Size consistency of a 2-RDM bound: 3 electrons in 3 orbitals of the cyanomethyl radical with its C1–H4 and C1–H5 bonds stretched to 1.25 Å, far from one C–C σ bond and one C–H σ bond of biacetyl with its C4–C5 bond stretched to 2.90 Å

A. The cyanomethyl radical (C₂H₂N, SMILES [CH2]C#N, with its heavy atoms numbered from the left), with its C1–H4 and C1–H5 bonds stretched from 1.07 to 1.25 Å. We keep 3 electrons in 3 localized ROHF/cc-pVDZ orbitals of the doublet, and freeze the other 18. Filled in the mean field: 1 = σ(C1–H5). Half filled: 2 = p(C1) − p(N). Empty: 3 = σ*(C1–H5).

B. Biacetyl (C₄H₆O₂, SMILES CC(=O)C(C)=O, with its heavy atoms numbered from the left), with its C4–C5 bond stretched from 1.50 to 2.90 Å. Bond lengths in Å: C5–H11 1.09. We keep 4 electrons in 4 atom-centred combinations of RHF/6-31G orbitals, and freeze the other 42. They are 4 = sp(C5→H11), 5 = s(H11), 6 = sp(C4→C5), 7 = p(C5→C4).

H = Σ h_pq E_pq + ½ Σ (pq|rs)(E_pq E_rs − δ_qr E_ps), where E_pq = a_p†a_q + b_p†b_q, and a and b annihilate up and down electrons. Our bounds are for this finite model, defined by these rounded integrals, with h_pq = h_qp, (pq|rs) = (qp|rs) = (rs|pq) and all others zero. All energies are in millihartree.
h11 = −1724, h22 = −1215, h33 = −1026, h44 = −1620, h55 = −1331, h66 = −1328, h77 = −1460, h13 = −103, h45 = −430, h46 = 1, h47 = −68, h56 = 3, h57 = 24, h67 = −120
(11|11) = 645, (11|22) = 419, (11|33) = 603, (22|22) = 476, (22|33) = 410, (33|33) = 616, (44|44) = 794, (44|55) = 492, (44|66) = 215, (44|77) = 517, (55|55) = 823, (55|66) = 174, (55|77) = 323, (66|66) = 671, (66|77) = 275, (77|77) = 488
(12|12) = 33, (13|13) = 155, (23|23) = 21, (45|45) = 13, (46|46) = 1, (47|47) = 52, (57|57) = 5, (67|67) = 7
(11|13) = 15, (22|13) = 100, (33|13) = −10, (44|45) = 6, (44|46) = −1, (44|47) = 5, (44|56) = −3, (44|57) = 3, (44|67) = −10, (55|45) = 24, (55|46) = 1, (55|47) = −4, (55|56) = −9, (55|57) = −20, (55|67) = −1, (66|45) = −1, (66|46) = −1, (66|47) = 15, (66|56) = 1, (66|57) = 6, (66|67) = −6, (77|45) = −9, (77|46) = −1, (77|47) = 15, (77|57) = 12, (77|67) = −4
(12|23) = 23, (45|47) = 1, (45|57) = −3, (45|67) = 1, (46|47) = −3, (47|56) = 1, (47|57) = 1, (47|67) = 1, (57|67) = 1

A and B are so far apart that they don't interact, but we treat them as one system, so N = 7. Does the error of a lower bound add over the two, and how cheaply can we bound the energy E of the lowest doublet to within 0.2, using no density matrix that covers a whole molecule? The variational 2-RDM (two-electron reduced density matrix) lower bound, or bootstrap, is a semidefinite program. Its unknowns are the one- and two-body moments (expectation values), and it minimizes ⟨H⟩ under conditions that the true state meets. The moments that it finds, the minimizer, need not be those of any state. They can be taken real, and averaged over spin rotations, the changes of orbitals' signs that leave H unchanged and a common phase of A's orbitals. For an open shell, averaging over rotations makes the program smaller but the bound weaker. We start with the sum rules ⟨N⟩ = 7, ⟨E_pq N⟩ = 7⟨E_pq⟩ and ⟨S²⟩ = ¾, and with ⟨O†O⟩ ≥ 0 for every O that removes two electrons (the P condition), adds two (Q) or moves one (G). At each step we try further conditions, going on to larger ones, up to a limit, if none gains much. We shortlist them by their results, and from that list keep the cheapest that meets the target, or else the cheapest that gains at least half as much as the best.

For orbital 1, say, α1 = a1†a1, β1 = b1†b1, α1′ = 1 − α1, n1 = E11, S1 is its spin, and z1 and s1 project on zero and single occupation. A configuration lists the number of electrons in each orbital. The upper bound comes from a trial state, here the lowest doublet eigenvector, at −7880.992. Its main configurations, with their weights rounded down, are 2101111 37.3%, 2102011 16.7%, 2101120 16.6%, 2100211 9.8%, 2102020 9.1%, 2100220 3.5%. Numbers are computed in floating point unless they are called proved. Proved bounds are rounded outwards. Unproved energies and gains can be off by 1 in their last digit, as we round them so that they add up. Working uses the printed numbers, an expectation value given without working uses the unrounded moments, and a 0 may be a small number rounded.

The best way to share the electrons is A with 3 electrons and spin ½, at −3232.161, and B with 4 electrons and spin 0, at −4648.831. On each alone, P, Q and G leave gaps of 0.561 and 1.379, which add up to 1.940. H has no terms that link A and B, so equally good minimizers can differ in the moments that do, and a difference or violation there may cost no energy.

Step 1. P, Q and G give −7883.571, which leaves a gap of 2.579. We show a few of the moments, rounded, in units of 10⁻⁴. We mostly pick ones that differ a lot from the trial state's, or that a test below depends on.
moment | meaning | trial state | minimizer
z1 | σ(C1–H5) of A empty | 127 | 146
S1·S2 | spin correlation of σ(C1–H5) of A and orbital 2 | −12 | 38
S2·S3 | spin correlation of orbital 2 and σ*(C1–H5) of A | −18 | 30
S2·S6 | spin correlation of orbital 2 and sp(C4→C5) of B | 0 | 68
S2·S7 | spin correlation of orbital 2 and p(C5→C4) of B | 0 | −103
S4·S7 | spin correlation of sp(C5→H11) of B and p(C5→C4) of B | 118 | 205
E31² | a pair from σ(C1–H5) of A to σ*(C1–H5) of A | −2236 | −2301
Against the trial state, the minimizer changes the terms of H that move no electrons by −2.66. Among the others, it saves most on moving a pair from σ(C1–H5) of A to σ*(C1–H5) of A (−1.00), then an electron from σ(C1–H5) of A to σ*(C1–H5) of A (−0.88), then a pair from sp(C5→H11) of B to p(C5→C4) of B (−0.43).

From the trial state to the minimizer, A's mean number of electrons goes 3.0000 → 2.9999, its variance 0.0000 → 0.0006 and its squared spin 0.7500 → 0.7644. A's energy changes by −0.808, and B's by −1.771.

At each step we separately build a bound on each molecule's own energy, and may reserve a numbered test for one of them, even if other kinds of test promise more. To find the other numbered tests, we scan thousands of simple inequalities at the minimizer, and pick a few that it breaks, favouring short ones with a large estimated gain.

Erdahl's T1 condition is ⟨O†O + OO†⟩ ≥ 0 for any sum O of products of three annihilators. The three-body terms cancel.
(1) This tests the amplitude for moving an electron from σ(C1–H5) of A to σ*(C1–H5) of A with the T1 operators u = a1b2a3, v = a1b1a2 and w = a2a3b3, writing (u,v) for ⟨u†v + vu†⟩.
(u,u) = ⟨α1β2α3 + α1′β2′α3′⟩ = ⟨α1′ − α1′β2 − α1′α3 + β2α3⟩ = 150 − 87 − 148 + 65 = −20, which is already impossible
(v,v) = ⟨α1β1α2 + α1′β1′α2′⟩ = ⟨α2 + α1′β1′ − α1′α2 − β1′α2⟩ = 4999 + 146 − 62 − 87 = 4996
(w,w) = ⟨α2α3β3 + α2′α3′β3′⟩ = ⟨1 − α2 − α3 − β3 + α2α3 + α2β3 + α3β3⟩ = 10000 − 4999 − 150 − 150 + 85 + 65 + 147 = 4998
(u,v) = ⟨a3†b2†b1a2⟩ = −297
(u,w) = ⟨−a2†b3†b2a1⟩ = 297
(v,w) = ⟨a3†b3†b1a1⟩ = −1150
For O = 20u + v − w, (O,O) = 400(−20) + 4996 + 4998 + 40(−297) − 40(297) − 2(−1150) = −19466, which is impossible. The trial state gives 454.

(2) X = β1′ + β2 − α1′ takes integer values, so X(X − 1) ≥ 0.
⟨½X(X − 1)⟩ = ⟨α1′ − α1′β1′ − α1′β2 + β1′β2⟩ = 150 − 146 − 87 + 62 = −21, which is impossible. The trial state gives 23.1. Mixing in 21/44.1 ≈ 48% of the trial state would repair it, so alone it can close at most that much of the gap.

(3) Let F be the part of H on molecule B.
Diagonalizing it for each number of electrons and spin that can occur there, and rounding down to eighths, shows that F is at least: (0, 0) 0, (1, ½) −1932.875, (2, 0) −3200.375, (2, 1) −3155.375, (3, ½) −4161.375, (3, 3/2) −3862.375, (4, 0) −4648.875, (4, 1) −4484, (4, 2) −3821, (5, ½) −4576.125, (5, 3/2) −3904, (6, 0) −4115.5, (6, 1) −3647.5, (7, ½) −2804.5, (8, 0) −874.
With X = n4 + n5 + n6 + n7 − 4 and T = S4 + S5 + S6 + S7, it follows that F ≥ L = −4648.875 − 207 X + 218 X² + 82 T². This is a subsystem constraint.
As plain numbers, the minimizer has ⟨F⟩ = −4650.6, ⟨X⟩ = 0.0001, ⟨X²⟩ = 0.0006 and ⟨T²⟩ = 0.0006, so ⟨F − L⟩ = −4650.6 + 4648.875 + 207(0.0001) − 218(0.0006) − 82(0.0006) ≈ −1.88, which is impossible. The trial state gives 0.04.

T2 is like T1, but for products of a creator followed by two annihilators. Braces limit O to some orbitals. Three sets in braces give the orbitals for each of O's three factors. Doublet or quartet limits O to that spin. We can ask that a few orbitals have a positive reduced density matrix, with only the electron numbers and spins that the other orbitals can complete. Its higher moments are new unknowns, shared with any other condition on those orbitals.
A condition's cost is its number of Lagrange multipliers: one for an equation or inequality, and r(r + 1)/2 for each spin block with r rows, which makes 3724 for P, Q and G. Its least eigenvalue is that of its matrix at the current minimizer, in the moments' units, with a row for each distinct product of operators. Its gain is the rise in the bound when we add it and solve again. A density matrix has a row for each allowed state. Higher moments are chosen to make the least eigenvalue as large as possible, even where kept conditions share them.
We usually include T1 or T2 on one whole molecule, drawn at random. To search for good orbitals for another condition, we estimate the gains of many choices, solve with up to three of the most promising, and list the best. Other candidates may just take the orbitals of a numbered test. In all we solve with 17 conditions, and list 11.
condition | cost | least eigenvalue | gain
(1) alone | 1 | – | 0.573
(2) alone | 1 | – | 0.135
(3) alone | 1 | – | 1.748
(1) with any coefficients | 6 | −49 | 0.580
density matrix of {1,2} | 15 | −18 | 0.180
quartet T2 on {4,6}†{4,6,7}{5,6,7} | 78 | −19 | 0.577
density matrix of {4,5,7} | 105 | −1.5 | 1.427
T2 on {1,3}†{1,2}{2,3} | 126 | −98 | 0.931
T1 on {4,6}{5,7}{4,5,6,7} | 146 | −36 | 1.525
T1 on {1,2,3,6} | 220 | −85 | 1.118
T2 on {1,2,3} | 423 | −101 | 0.936
We keep (3) alone, and the gap falls to 0.831.

Step 2.
moment | meaning | trial state | minimizer
S1·S2 | spin correlation of σ(C1–H5) of A and orbital 2 | −12 | 41
S2·S3 | spin correlation of orbital 2 and σ*(C1–H5) of A | −18 | 33
S4·S6 | spin correlation of sp(C5→H11) of B and sp(C4→C5) of B | −129 | −231
S4·S7 | spin correlation of sp(C5→H11) of B and p(C5→C4) of B | 118 | 222
E31² | a pair from σ(C1–H5) of A to σ*(C1–H5) of A | −2236 | −2302

A's mean number of electrons goes 3.0000 → 2.9999, its variance 0.0000 → 0.0001 and its squared spin 0.7500 → 0.7668. A's energy changes by −0.800, and B's by −0.031.

(4) This tests the amplitude for moving an electron from σ(C1–H5) of A to σ*(C1–H5) of A with the T1 operators u = a1b2a3 and v = a1b1a2.
(u,u) = ⟨α1β2α3 + α1′β2′α3′⟩ = ⟨α1′ − α1′β2 − α1′α3 + β2α3⟩ = 150 − 88 − 146 + 64 = −20, which is already impossible
(v,v) = ⟨α1β1α2 + α1′β1′α2′⟩ = ⟨α2 + α1′β1′ − α1′α2 − β1′α2⟩ = 5000 + 144 − 61 − 88 = 4995
(u,v) = ⟨a3†b2†b1a2⟩ = −285
For O = 16u + v, (O,O) = 256(−20) + 4995 + 32(−285) = −9245, which is impossible. The trial state gives 2192. So alone it can close at most 9245/11437 ≈ 81% of the gap.

(5) The spin of orbital 2 can couple to σ(C1–H5) of A only while that holds one electron, and S1·S2 is −¾ in a singlet and ¼ in a triplet. So S1·S2 ≤ ¼ s1.
⟨¼ s1 − S1·S2⟩ = ¼(11) − 41 ≈ −38, which is impossible. The trial state gives 19.5. So alone it can close at most 38/57.5 ≈ 66% of the gap.

(6) Let F be the part of H on molecule A.
Diagonalizing it for each number of electrons and spin that can occur there shows that F is at least: (0, 0) 0, (1, ½) −1739, (2, 0) −2835.5, (2, 1) −2554, (3, ½) −3232.25, (3, 3/2) −2742, (4, 0) −3180.875, (4, 1) −2799.125, (5, ½) −2332.375, (6, 0) −883.
With X = n1 + n2 + n3 − 3 and T = S1 + S2 + S3, it follows that F ≥ L = −3355.25 − 201 X + 273 X² + 163 T².
As plain numbers, the minimizer has ⟨F⟩ = −3232.96, ⟨X⟩ = −0.0001, ⟨X²⟩ = 0.0001 and ⟨T²⟩ = 0.7668, so ⟨F − L⟩ = −3232.96 + 3355.25 + 201(−0.0001) − 273(0.0001) − 163(0.7668) ≈ −2.75, which is impossible. The trial state gives 0.84. So alone it can close at most 2.75/3.59 ≈ 77% of the gap.

The Brillouin conditions are ⟨[H, E_pq]⟩ = 0, which holds in any eigenstate.
We solve with 18 conditions, and list 12.
condition | cost | least eigenvalue | gain
(4) alone | 1 | – | 0.380
(6) alone | 1 | – | 0.150
(5) alone | 1 | – | 0.177
T1 on {1}{2}{1,3} | 7 | −70 | 0.529
density matrix of {1,2} | 15 | −19 | 0.188
Brillouin conditions | 21 | – | 0.000
T1 on {2}{1,3}{1,2,3} | 22 | −85 | 0.787
T1 on {1,2,3} | 37 | −85 | 0.787
T2 on {1,3}†{1,2}{2,3} | 126 | −95 | 0.787
T1 on {4,6}{5,7}{4,5,6,7} | 146 | −23 | 0.000
T1 on {1,2,3,6} | 220 | −85 | 0.787
T2 on {1,2,3} | 423 | −98 | 0.787
The last addition has cut the gain of T1 on {4,6}{5,7}{4,5,6,7} from 1.525 to 0.000. We keep T1 on {2}{1,3}{1,2,3}, and the gap falls to 0.044.

In place of our additions, the density matrices of {1,2,3} and {4,5,6,7} would treat each molecule exactly, cost 1048 and leave 0.000. Since H conserves A's number of electrons, we could also fix it with further sum rules, and take the least of the bounds for all possible numbers. For those nearest the trial state's, P, Q and G alone then give −7412.444 for 2, −7883.171 for 3 and −7342.445 for 4.

T2′ extends T2 by letting each of its two squares add its own single annihilators, on any of the same orbitals, to O.
Our two additions cost 23, and meet the target. Leaving out each addition in turn would lose 1.647 and 0.787. For comparison, P, Q and G would leave 0.046 with all of T1 at a cost of 6958, or 0.000 with all of T2′ at a cost of 74781.

For the member of the multiplet with Sz = S, which S₊ annihilates, instead of the average over rotations, P, Q and G alone would cost 10675 and leave an energy gap of 1.669.

For the conditions that we kept, the Lagrange multipliers write H as a constant plus terms with nonnegative expectation values (a sum-of-squares certificate, too long to print). Rounding them and the trial state, checking in exact arithmetic and rounding the result outwards proves −7881.036 ≤ E ≤ −7880.991.
Evaluating the certificate in the trial state shows where the remaining gap is, rounded so as to add up: 0.044 in (3). The other conditions have under 0.001 each.